Exact dimer ground states of a spin-½ chain with two dimers per cell

Each cell n ∈ ℤ has spins aₙ, bₙ, cₙ and dₙ of length ½ (ħ = 1), in that order. With Tₙ = aₙ + bₙ and Uₙ = cₙ + dₙ,

H = D + λV, D = Σₙ [0.5 Tₙ² + 0.5 Uₙ²], V = Σₙ [bₙ·Tₙ₊₁ + cₙ·Tₙ₊₁ + dₙ·Tₙ].

Singlets on these dimers have energy 0. Bracket the range −λ₋ ≤ λ ≤ λ₊ in which no state is lower.

Bounds are rounded outwards (lower ones down, upper ones up), but values after ≈ are rounded to the nearest. Percentages come from the printed bounds.

If C is a spin, or a sum of spins, outside a dimer of total spin T, and has length at most ℓ, then −r T²/2 ≤ C·T ≤ ℓ T²/2, with r = 1 for ℓ = ½ and ℓ + 1 otherwise, the triplet being the worst case. H ≥ 0 as long as each dimer's term in D pays for its terms in λV.

For λ > 0, the terms of V, grouped by dimer, obey (bₙ₋₁ + cₙ₋₁ + dₙ)·Tₙ ≥ −(5/2) Tₙ²/2, so λ₊ ≥ 2/5. H is also the sum of the translates of

(1/3) T₂² + (1/6) T₃² + (1/12) U₁² + (5/12) U₂² + λ[0.5 b₁·T₂ + 0.5 b₂·T₃ + 0.5 c₁·T₂ + 0.5 c₂·T₃ + d₂·T₂],

which on b₁…b₃ first turns negative at |λ| = 0.5780 for total spin ½, 0.6268 for 3/2, 0.9625 for 5/2 and 3.2773 for 7/2 (and no sooner for any other), so λ₊ ≥ 0.578.

Any state with ⟨λV⟩ < 0 wins once |λ| > ⟨D⟩/|⟨V⟩|. Trial states that gained little or nothing are left out. As a product state that repeats every two cells, couple c₁ + d₂ (spin 1) with a₂ to total spin ½, pointing down, so that, for example, ⟨c₁·a₂⟩ = −1/2, ⟨cᶻ₁⟩ = −1/3 and ⟨aᶻ₂⟩ = 1/6; likewise c₂ + d₃ with a₃, pointing up; point b₂ up and b₁ down. Per cell this has ⟨D⟩ = 53/36 and ⟨V⟩ = −5/3, so λ₊ ≤ 53/60 ≈ 0.8833. The best state of a finite run, with singlets elsewhere, gives λ₊ ≤ 0.8730 on a₁…b₂ (total spin 0), 0.7955 on a₁…d₂ (0), 0.7364 on c₁…d₃ (0) and 0.6856 on a₁…d₃ (0). Matrix-product states of bond dimension χ give λ₊ ≤ 1.2467/1.9686 ≤ 0.6333 (χ = 4), 1.0991/1.8208 ≤ 0.6037 (χ = 8) and 1.0688/1.7821 ≤ 0.5998 (χ = 16). The shares printed above for b₁…b₃ are rounded, so its optimized bound below is higher. Sharing each term among its copies in a cluster, equally or optimally, gives these lower bounds on λ₊:

best cluster tried of each length | equal shares | optimized | short of 0.5998 by | time
a₁…b₂ | 0.514 | 0.519 | 13% | 0.03 s
b₁…d₂ | 0.5439 | 0.5439 | 9.3% | 0.03 s
a₁…d₂ | 0.483 | 0.544 | 9.3% | 0.06 s
b₁…b₃ | 0.479 | 0.579 | 3.5% | 0.1 s
a₁…b₃ | 0.533 | 0.583 | 2.8% | 0.2 s
a₁…c₃ | 0.533 | 0.583 | 2.8% | 0.9 s
c₁…b₄ | 0.553 | 0.584 | 2.6% | 5 s

So 0.584 ≤ λ₊ ≤ 0.5998. The lower bound comes from the row c₁…b₄, and the upper from the state with χ = 16, by separate certificates that are not printed.

For λ < 0, the terms of −V, grouped by dimer, obey −(bₙ₋₁ + cₙ₋₁ + dₙ)·Tₙ ≥ −(3/2) Tₙ²/2, so λ₋ ≥ 2/3. H is also the sum of the translates of

0.14 T₁² + 0.36 T₂² + 0.5 U₁² + λ[b₁·T₂ + c₁·T₂ + d₁·T₁],

which on a₁…b₂ first turns negative at |λ| = 4.2289 for total spin 0, 0.9854 for 1, 1.1263 for 2 and 1.3333 for 3, so λ₋ ≥ 0.985.

As a product state that repeats every cell, point a₁, b₁, c₁, d₁ up. Per cell this has ⟨D⟩ = 2 and ⟨V⟩ = 3/2, so λ₋ ≤ 4/3. Finite runs give λ₋ ≤ 1.1402 on a₁…d₂ (total spin 1), 1.1071 on c₁…d₃ (1) and 1.0645 on a₁…d₃ (1). Matrix-product states give λ₋ ≤ 0.57764/0.54761 ≤ 1.0549 (χ = 8), 0.58590/0.55938 ≤ 1.0475 (χ = 16) and 0.59472/0.56849 ≤ 1.0462 (χ = 32). The shares printed above for a₁…b₂ are rounded, so its optimized bound below is higher. Clusters give these lower bounds on λ₋:

best cluster tried of each length | equal shares | optimized | short of 1.0462 by | time
a₁…b₂ | 0.814 | 0.988 | 5.6% | 0.03 s
a₁…c₂ | 0.814 | 0.988 | 5.6% | 0.03 s
c₁…b₃ | 0.925 | 0.989 | 5.5% | 0.06 s
b₁…b₃ | 0.736 | 0.991 | 5.3% | 0.09 s
a₁…b₃ | 0.823 | 1.009 | 3.6% | 0.2 s
a₁…c₃ | 0.823 | 1.009 | 3.6% | 0.8 s
c₁…b₄ | 0.829 | 1.010 | 3.5% | 4 s

So 1.01 ≤ λ₋ ≤ 1.0462. The lower bound comes from the row c₁…b₄, and the upper from the state with χ = 32, by separate certificates that are not printed.